Stark shift of 2-chlorostyrene at 10 kV/cm

Treat 2-chlorostyrene (SMILES C=Cc1ccccc1Cl), with the dihedral C(also bonded to C and Cl)–C–C–C near 165°, as a rigid rotor with principal axes a, b and c, ignoring nuclear spin and any torsion or inversion (whose tunnelling can average away a component of a real dipole). Its calculated dipole (B3LYP/def2-SVPD) is 1.35 D along the a axis and 1 D along the b axis. With no angular momentum about the field, a state is a function of the field's direction n = (x, y, z) in the frame (a, b, c). In GHz, with its rounded rotational constants, a coupling of 0.5034 per D·kV/cm and L = −i n×∇ on the unit sphere,

H = 1.58 L_x² + 1.5 L_y² + 0.771 L_z² − 6.8x − 5.03y.

Bound its lowest eigenvalue E, and how well 10 kV/cm orients the dipole. All claims are about this model, not about experiment.

Bounds, including derived ones and any figure marked "at least", are rounded outwards (lower ones down, upper ones up), and the field term's minimum is rounded down. Gaps and percentages come from the printed bounds.

The field term alone gives E ≥ −8.45819. To use the kinetic energy, take Barta's bound E ≥ min Hψ/ψ with ψ = exp(k·n). The linear part of this local energy is (2.271k_x − 6.8)x + (2.351k_y − 5.03)y, when k_z = 0, and the rest is −1.58(n×k)_x² − 1.5(n×k)_y² − 0.771(n×k)_z². Cancelling the linear part, with k ≈ (2.99, 2.14, 0), proves E ≥ −20.7, worse than before. The better choice k = (1.2, 0.86, 0) has

Hψ/ψ ≈ −4.0748x − 3.0081y − 0.5702x² + 1.5913xy − 1.1102y² − 3.3286z².

Add 3.329(x² + y² + z² − 1), which is zero, and complete the squares:

2.759(x + 0.2884y − 0.7385)² + 1.989(y − 0.4607)² + 0.000432z² − 5.2559.

Done in exact fractions, this gives E ≥ −5.256.

From above, k = (1.5, 1.1, 0) has |⟨n⟩| = coth 2|k| − 1/(2|k|) = 0.732373, with |k| = 1.86011, and energy (0.732373/1.86011)(1.1355·1.5² + 1.1755·1.1² − 6.8·1.5 − 5.03·1.1). Hence E ≤ −4.628.

For a convergent ladder, keep the spherical harmonics up to J, and within the rest replace the field term by its minimum, about −8.45819. That lowers H and leaves only shell J + 1 coupled; higher shells lie above 0.771(J + 2)(J + 3) − 8.45819. At J = 0 the coupled levels solve E = −6.8²/[3(−6.187 − E)] − 5.03²/[3(−6.107 − E)], the rest of shell 1 lies at −5.378, and the bound is the least of all these.

J | lower | Ritz (upper) | gap/|E| | time
0 | −8.9 | 0 | 191% | 6 ms
1 | −6.1 | −3.8 | 49% | 5 ms
2 | −4.75 | −4.58 | 3.6% | 7 ms
3 | −4.6642 | −4.6586 | 0.12% | 6 ms
4 | −4.66230 | −4.66218 | 0.0026% | 7 ms
5 | −4.6622701 | −4.6622687 | 3.0×10⁻⁵% | 9 ms
6 | −4.6622698 | −4.6622697 | 2.1×10⁻⁶% | 10 ms

So the exponentials miss E by 13% from below and 0.74% from above, and the ladder passes them at J = 2 and J = 3. Second-order perturbation theory, −(6.8²/2.271 + 5.03²/2.351)/3 = −10.37, is too low by at least 5.7. Harmonic libration about the field, with quanta 3.611 and 5.085, gives half their sum less 8.45819, or −4.11, too high by at least 0.55. Taken alone, the dipole along a gives [−3.4757, −3.4756] and the dipole along b gives [−2.2230, −2.2229]; their sum is too low by at least 1.0.

E is concave in the field, and its slope against the relative field is −√(6.8² + 5.03²)⟨cos⟩, for the angle between dipole and field. At 9.9 and 10.1 kV/cm it is at least −4.59975 and −4.72491, against at most −4.66226 midway. So (−4.59975 + 4.66226)/0.01 ≤ √(6.8² + 5.03²)⟨cos⟩ ≤ (−4.66226 + 4.72491)/0.01, and for 2-chlorostyrene ⟨cos⟩ lies in [0.7390, 0.7408]. The last Ritz state has ⟨n⟩ = (0.598, 0.435, 0), uncertified, for a dipole along (0.804, 0.595, 0). The next eigenvalue of this H, 2.271 above E without a field, lies in [−0.4465424, −0.4465420] by the last row's matrices, which is 4.21572 to 4.21573 above it.

Gaps and ratios use the printed bounds unless stated. Intermediate decimals and uncertified values are each rounded from full precision. The comparisons with E use the table's best bounds, which are tighter than the worked exponentials'.